Sum-rule bounds on the π polarizability of 3-chloropyridine

3-Chloropyridine, C₅H₄ClN, is the planar ring N–CH–C(Cl)–CH–CH–CH, numbered 1 to 6 in that order, with Cl7 on C3. The ring atoms lie on a circle in the yz plane, with z pointing from its centre to N1 and numbers increasing from +z towards +y, and outside bonds are radial. It has N1–C2 = 1.33, C2–C3 = 1.40, C3–C4 = 1.40, C4–C5 = 1.40, C5–C6 = 1.40, C6–N1 = 1.33, C3–Cl7 = 1.74 and C–H = 1.09 Å. Ĥ is the Coulomb Hamiltonian of 8 π electrons (50 more are frozen) in 7 orbitals: π₁² π₂² π₃² π₄² of Hartree–Fock (RHF) in cc-pVDZ, and the 3 virtual π combinations closest to the STO-3G space. Its rounded integrals define a finite-basis problem, not the continuum one. Energies are in Eh, with totals counted from E(RHF) = −705.631 Eh. The Fock levels are π₁ −0.569 (21% on C3), π₂ −0.493 (65% on Cl7), π₃ −0.388 (35% on C4), π₄ −0.347 (24% each on C3 and C6), π₅ 0.196 (35% on C4), π₆ 0.207 (32% on C2) and π₇ 0.429 (18% each on C5 and C6). Percentages are uncertified weights of orbitals on atoms and, below, of vectors in excitations i → a of the RHF determinant (only the largest are listed).

ψ is the lowest of 490 ¹A′ states (in Cs). An excited state n, at ω above it, has strength s = |⟨n|Y|ψ⟩|², where Y sums the electrons' coordinates. Bound α_yy = 2Σs/ω, and likewise α_zz, in atomic units, from the sums m_k = Σsωᵏ, which are expectation values in ψ, and a sharp floor under ω. Bounds are rounded outwards. Widths are taken from the printed bounds; other table entries, intermediate steps and diagnostics use unrounded values.

Y takes ψ into 489 excited ¹A′ states, as 48% π₄ → π₅ and 40% π₃ → π₆. The lowest (39% π₄ → π₅) has ω ≥ Δ = 0.238. Both ψ and Δ come from an untimed diagonalization, and are then verified. The sums are m₀ = 4.83120, m₁ = 2.07918, m₂ = 0.922892 and m₃ = 0.433129. Putting every ω at Δ gives Unsöld's α_yy ≤ 2m₀/Δ = 9.6624/0.238 ≈ 40.6. The mean is a₁ = m₁/m₀ = 0.43037, so by convexity α_yy ≥ 9.6624/0.43037 ≈ 22.4. With the variance b₁² = m₂/m₀ − a₁² ≈ 0.00581, the worst case is a 2×2 matrix with elements a₁, b₁ and a* that has one level at Δ. That needs a* = 0.238 + 0.00581/(0.43037 − 0.238) ≈ 0.2682, so α_yy ≤ 9.6624/(0.43037 − 0.00581/0.2682) ≈ 23.7. From m₃ the true element is a₂ ≈ 0.8496, and 9.6624/(0.43037 − 0.00581/0.8496) ≈ 22.81 is a lower bound again. In general the sums through m_2k fix k Lanczos steps, and α_yy = 2m₀/(a₁ − b₁²/(a₂ − b₂²/…)). As the derivatives of 1/ω alternate in sign, this is too low when cut off after a_k (Gauss), and too high when closed by the a* that puts a pole at Δ (Radau):
k | a_k | b_k | a* | α_yy ≥ | ≤ | width/middle
1 | 0.4304 | 0.07624 | 0.2682 | 22.4 | 23.7 | 5.6%
2 | 0.8496 | 0.2891 | 0.3817 | 22.81 | 22.95 | 0.61%
3 | 0.8181 | 0.5061 | 0.8250 | 22.864 | 22.904 | 0.17%
4 | 1.126 | 0.4056 | 0.7847 | 22.8882 | 22.8971 | 0.039%
5 | 1.295 | 0.5796 | 0.8957 | 22.8928 | 22.8954 | 0.011%

The 5 steps take 2 ms. At k = 2, Gauss puts the rounded strengths 4.686 at 0.417 and 0.145 at 0.863, and Radau 0.146 at 0.238, 4.614 at 0.428 and 0.071 at 0.996. The uncertified spectrum's main lines are 0.345 at 0.368 (22% π₄ → π₆), 0.142 at 0.389 (33% π₄ → π₆) and 3.84 at 0.426 (45% π₃ → π₆). Radau's pole at Δ gives 5.3% of its bound, and the real level 2.3% of α_yy. The upper side has 37% of the unrounded slack. The oscillator strengths sum to 2m₁ = 4.16, against 8 active electrons.

Z takes ψ into 489 excited ¹A′ states, as 47% π₄ → π₆, 37% π₃ → π₅ and 5.2% π₂ → π₅. The lowest (39% π₄ → π₅) has ω ≥ Δ = 0.238. Here m₀ = 4.317, so α_zz ≤ 8.635/0.238 ≈ 36.3, and then:
k | a_k | b_k | a* | α_zz ≥ | ≤ | width/middle
1 | 0.4414 | 0.07003 | 0.2621 | 19.55 | 20.43 | 4.4%
2 | 0.8682 | 0.2547 | 0.3450 | 19.813 | 19.885 | 0.36%
3 | 0.9501 | 0.4311 | 0.5451 | 19.835 | 19.850 | 0.076%

By each table's last row, the difference α_yy − α_zz lies in [3.0428, 3.0604], and its sign is settled at k = 1. At a frequency ν < 0.238, 2/ω becomes 1/(ω − ν) + 1/(ω + ν). At k = 5, the ν² coefficient of α_yy lies in [134.81, 135.34], and α_yy(ν) in:
ν | k = 1 | k = 2 | k = 5
0.071 | [23.0, 24.7] | [23.48, 23.68] | [23.5951, 23.6012]
0.14 | [25.1, 28.5] | [25.67, 26.19] | [25.922, 25.961]
0.21 | [29.4, 47.8] | [30.4, 34.2] | [31.42, 32.29]